The saturation field of a Heisenberg magnet on an infinite decorated chain of five sites per cell

Site i has spin sᵢ and spin vector Sᵢ (ħ = 1). H is the sum of h over all shifts of the site numbers by multiples of 5. When −BΣᵢ Sᵢᶻ is added, the fully polarized state is a ground state exactly when B ≥ B*. Enclose B* for
  (a) h = S₁·S₄ + S₂·S₃ + S₂·S₅ + S₃·S₄ + S₃·S₆ + S₄·S₆, with all spins 1/2
  (b) h = 2S₁·S₄ + S₂·S₃ + S₂·S₅ + S₃·S₄ + 2S₃·S₆ + 2S₄·S₆, with spin 1 on sites 1, 3 and 4; 1/2 on sites 2 and 5
  (c) h = S₁·S₄ + 2S₂·S₃ + 2S₂·S₅ + S₃·S₄ + S₃·S₆ + 2S₄·S₆, with spin 1 on sites 1, 2, 4 and 5; 1/2 on site 3
  (d) h = S₁·S₄ + S₂·S₃ + S₂·S₅ + S₃·S₄ + S₃·S₆ + S₄·S₆, with spin 1 on sites 1, 2 and 4; 3/2 on sites 3 and 5

Bounds are rounded outwards (lower ones down, upper ones up). Percentages come from the rounded numbers as printed.

(a) Put nᵢ = sᵢ − Sᵢᶻ ≥ 0 and let J be the couplings. Counted from the polarized state, the energy is Σ Jnᵢnⱼ + Σ (B − Σⱼ Jsⱼ)nᵢ plus the transverse exchange. With |A|² = A†A, that exchange is the cross part of W/2, where
  W = |S₁⁺ + S₄⁺|² + |S₂⁺ + S₃⁺|² + |S₂⁺ + S₅⁺|² + |S₃⁺ + S₄⁺ + S₆⁺|² + translates.
The rest of W is Σ κᵢSᵢ⁻Sᵢ⁺, and Sᵢ⁻Sᵢ⁺ = nᵢ(2sᵢ + 1 − nᵢ) ≤ 2sᵢnᵢ. Both W and Σ Jnᵢnⱼ are nonnegative and can be dropped. So no number of flips lowers the energy once B ≥ Σⱼ Jsⱼ + κᵢsᵢ at every site:
site | Σⱼ Jsⱼ | κᵢ | field
1 | 3/2 | 1 + 1 = 2 | 5/2
2 | 1 | 1 + 1 = 2 | 2
3 | 3/2 | 1 + 1 = 2 | 5/2
4 | 3/2 | 1 + 1 = 2 | 5/2
5 | 1/2 | 1 | 1
So B* ≤ 5/2.

One magnon, made by Σ uᵢSᵢ⁻, lowers the energy if B < Σ Jsᵢsⱼ(uᵢ − uⱼ)²/Σ sᵢuᵢ². With u = (1, 0, 0, −1, 0) in every cell,
  B* ≥ [(1/2)·2² + (1/2)·1²]/[1²] = 5/2 = 2.5. The bounds meet, so B* = 5/2 = 2.5.

(b) Now
  W = (6/7)|S₁⁺ + S₄⁺|² + (2/21)|3S₁⁺ + 4S₄⁺|² + |S₂⁺ + S₃⁺|² + |S₂⁺ + S₅⁺|² + (1/4)|4S₃⁺ + S₆⁺|² + (1/12)|4S₄⁺ + 3S₆⁺|² + |S₃⁺ + S₄⁺ + S₆⁺|² + translates.
It is enough that B reach these fields:
site | Σⱼ Jsⱼ | κᵢ | field
1 | 6 | 6/7 + 6/7 + 1/4 + 3/4 + 1 = 26/7 | 68/7
2 | 3/2 | 1 + 1 = 2 | 5/2
3 | 7/2 | 1 + 4 + 1 = 6 | 19/2
4 | 5 | 6/7 + 32/21 + 4/3 + 1 = 33/7 | 68/7
5 | 1/2 | 1 | 1
So B* ≤ 68/7.

With u = (5, 0, −1, −4, 0) in every cell,
  B* ≥ [4·9² + (1/2)·1² + 3² + 2·6²]/[5² + 1² + 4²] = 811/84 ≥ 9.6547.

Hence 9.6547 ≤ B* ≤ 9.7143, a gap of 0.62% of the lower bound.

(c) Now
  W = |S₁⁺ + S₄⁺|² + 2|S₂⁺ + S₃⁺|² + |S₂⁺ + S₅⁺|² + (1/2)|S₂⁺ + 2S₅⁺|² + |S₄⁺ + S₆⁺|² + |S₃⁺ + S₄⁺ + S₆⁺|² + translates.
It is enough that B reach these fields:
site | Σⱼ Jsⱼ | κᵢ | field
1 | 7/2 | 1 + 1 + 1 = 3 | 13/2
2 | 3 | 2 + 1 + 1/2 = 7/2 | 13/2
3 | 4 | 2 + 1 = 3 | 11/2
4 | 7/2 | 1 + 1 + 1 = 3 | 13/2
5 | 2 | 1 + 2 = 3 | 5
So B* ≤ 13/2.

With u = (1, 0, 0, −1, 0) in every cell,
  B* ≥ [3·2² + 1²]/[2·1²] = 13/2 = 6.5. The bounds meet, so B* = 13/2 = 6.5.

(d) Now
  W = |S₁⁺ + S₄⁺|² + (1/3)|S₂⁺ + S₃⁺|² + (1/3)|2S₂⁺ + S₃⁺|² + (2/3)|S₂⁺ + S₅⁺|² + (1/6)|S₂⁺ + 2S₅⁺|² + |S₃⁺ + S₄⁺ + S₆⁺|² + translates.
It is enough that B reach these fields:
site | Σⱼ Jsⱼ | κᵢ | field
1 | 7/2 | 1 + 1 = 2 | 11/2
2 | 3 | 1/3 + 4/3 + 2/3 + 1/6 = 5/2 | 11/2
3 | 3 | 1/3 + 1/3 + 1 = 5/3 | 11/2
4 | 7/2 | 1 + 1 = 2 | 11/2
5 | 1 | 2/3 + 2/3 = 4/3 | 3
So B* ≤ 11/2.

With u = (1, 0, 0, −1, 0) in every cell,
  B* ≥ [2·2² + 3·1²]/[2·1²] = 11/2 = 5.5. The bounds meet, so B* = 11/2 = 5.5.